Pairing of 16 active spin-½ atoms in shells of a 2:1 oblate trap: quasi-spin bounds

The model keeps five levels at ε = 0, 1, 2, 3, 4 (in model units), with room for Ω = 1, 2, 4, 6, 9 time-reversed pairs. All 16 spin-½ atoms are paired (seniority 0). With p_j pairs in level j, and S₊ = Σ S_j₊ creating a pair in any state,
H = 2 p₂ + 4 p₃ + 6 p₄ + 8 p₅ − G S₊S₋, G = 1.
Bound the lowest energy E in this sector.

Bounds are rounded outwards (lower ones down, upper ones up), and the terms that go into them to the safe side. Gaps come from the printed numbers, unless stated otherwise.

The levels are quasi-spins 1/2, 1, 2, 3, 9/2, with S_j₊S_j₋ = p_j(Ω_j − p_j + 1). The Fermi sea p = (1, 2, 4, 1, 0) gives E ≤ 26 − 1·(1·1 + 2·1 + 4·1 + 1·6) = 13. The total quasi-spin is ≤ 11, so its Casimir gives S₊S₋ ≤ 8·15 = 120 and E ≥ 26 − 1·120 = −94. The state φ that attains 120 fills each level to 4/11, and has energy (4/11)·128 − 120 ≤ −73.4.

Cauchy–Schwarz. With weights w = 0.08, 0.12, 0.19, 0.26, 0.35 of sum 1, S₊S₋ ≤ Σ S_j₊S_j₋/w_j, so H ≥ Σ f_j(p_j) with convex f_j:
f₁ = −(1/0.08) p(2 − p), increments −12.5
f₂ = 2 p − (1/0.12) p(3 − p), increments −14.7, 2.0
f₃ = 4 p − (1/0.19) p(5 − p), increments −17.1, −6.5, 4.0, 14.5
f₄ = 6 p − (1/0.26) p(7 − p), increments −17.1, −9.4, −1.7, 6.0, 13.7, 21.4
f₅ = 8 p − (1/0.35) p(10 − p), increments −17.7, −12.0, −6.3, −0.6, …, 28.0
The 8 smallest increments end at −6.5 (next: −6.3) and give p = (1, 1, 2, 2, 2), so E ≥ −12.5 − 14.67 − 23.58 − 26.47 − 29.72 ≥ −107.0.

Pair vibrations (RPA). Close the lowest three levels, with seven pairs and energy 20. Let b = S_j₋/√Ω_j above and S_j₊/√Ω_j below. Then b†b is at most the number of excitations and [b, b†] ≤ 1, so Bogoliubov's sum of squares for true bosons, if stable, still bounds H from below. Give the bosons the coupling 0.072, and bound the other 0.928 of G by the Casimir. The modes solve
1/z + 2/(z − 2) + 4/(z − 4) + 6/(6 − z) + 9/(8 − z) = 1/0.072.
At z = 5 the left side is at most 0.20 + 0.67 + 4.00 + 6.00 + 3.00 < 1/0.072, so this chemical potential is stable, and the roots below that are ≤ 0.08, 2.17 and 4.74. Their shifts from the closed levels give the zero-point energy, and the extra pair counts at the chemical potential, so E ≥ 20 + 5 − (0.08 − 0) − (2.17 − 2) − (4.74 − 4) − 0.928·120 ≥ −87.4.

Two-level pieces. Write H as a sum of four pieces, each with one step of the spectrum and a share of G, so that E is at least the sum of their minima. With q pairs above level k, a piece is tridiagonal in q, for two quasi-spins that Perron–Frobenius makes maximal.
k | piece | quasi-spins | q | lowest ≥
1 | 2 q − 0.14 S₊S₋ | 1/2, 21/2 | 7 to 8 | −1.852
2 | 2 q − 0.24 S₊S₋ | 3/2, 19/2 | 5 to 8 | −15.489
3 | 2 q − 0.31 S₊S₋ | 7/2, 15/2 | 1 to 8 | −26.990
4 | 2 q − 0.31 S₊S₋ | 13/2, 9/2 | 0 to 8 | −31.397
Piece 1 has diagonal (−0.84, 0.32) and off-diagonal −0.14·(√112). Shifted by 1.852, its pivots are 1.01, 0.0028 > 0.
Piece 2 has diagonal (−8.72, −9.12, −8.56, −7.04) and off-diagonal −0.24·(√252, √364, √288). Shifted by 15.489, its pivots are 6.77, 4.22, 1.97, 0.012 > 0.
Piece 3 has diagonal (−4.82, −8.4, −10.74, −11.84, −11.7, −10.32, −7.7, −3.84) and off-diagonal −0.31·(14, √468, √720, √880, 30, √756, √448). Shifted by 26.990, its pivots are 22.2, 17.7, 13.7, 10.1, 6.92, 4.17, 1.88, 0.27 > 0.
Summing all four, E ≥ −75.73.

Barta. No off-diagonal element of H is positive, so E is at least the least local energy Hψ/ψ of any ψ > 0. With the amplitude Π x_j^p_j on each placement of the 8 pairs, Hψ/ψ = Σ 2ε_j p_j − G[8 + (Σ p_j/x_j)(Σ (Ω_j − p_j) x_j)]. For x = 1, 0.9155, 0.8331, 0.7554, 0.6939, the five lowest of the 160 fillings p and the highest are
(0, 0, 0, 0, 8): 64 − 1·(8 + 11.5291·11.3897) ≥ −75.32
(1, 2, 4, 1, 0): 26 − 1·(8 + 9.3098·10.0221) ≥ −75.31
(0, 0, 0, 6, 2): 52 − 1·(8 + 10.82508·11.0207) ≥ −75.30
(1, 2, 0, 5, 0): 34 − 1·(8 + 9.80361·10.3329) ≥ −75.30
(1, 1, 0, 6, 0): 38 − 1·(8 + 10.0352·10.493) ≥ −75.30
(0, 2, 2, 0, 4): 44 − 1·(8 + 10.3498·10.6681) ≥ −74.42
So E ≥ −75.32.

The projected BCS state (S₁₊ + 0.91 S₂₊ + 0.83 S₃₊ + 0.75 S₄₊ + 0.69 S₅₊)⁸|0⟩/8! has a squared norm of about 4619, the t⁸ coefficient of (1 + t) (1 + 0.8281 t)² (1 + 0.6889 t)⁴ (1 + 0.5625 t)⁶ (1 + 0.4761 t)⁹. It has ⟨p⟩ ≈ 0.502, 0.905, 1.62, 2.13, 2.84 and, from unrounded values, Σ 2ε_j⟨p_j⟩ ≤ 43.8203 and ⟨S₊S₋⟩ ≥ 118.6165, so E ≤ 43.8203 − 1·118.6165 ≤ −74.796. Barta's least and greatest local energies Hψ/ψ for a converged ψ > 0 (160 components, 20 ms) give −74.798 ≤ E ≤ −74.797, with ⟨p⟩ ≈ 0.501, 0.903, 1.61, 2.14, 2.84. That upper bound is a gain of 87.797 on the sea, of which this projected state misses 0.0011%.

The column G = 1 gives the gap from each lower bound above to −74.797, as a share of that gain. The other two use their own gains, and retuned, unrounded bounds.
method | G = 0.25 | G = 1 | G = 4 | time
Casimir | 132% | 22% | 5.0% | <1 ms
Cauchy–Schwarz | 76% | 37% | 28% | 60 ms
bosons | 74% | 14% | 3.3% | 90 ms
two-level pieces | 21% | 1.1% | 0.056% | 50 ms
Barta | 14% | 0.60% | 0.030% | 30 ms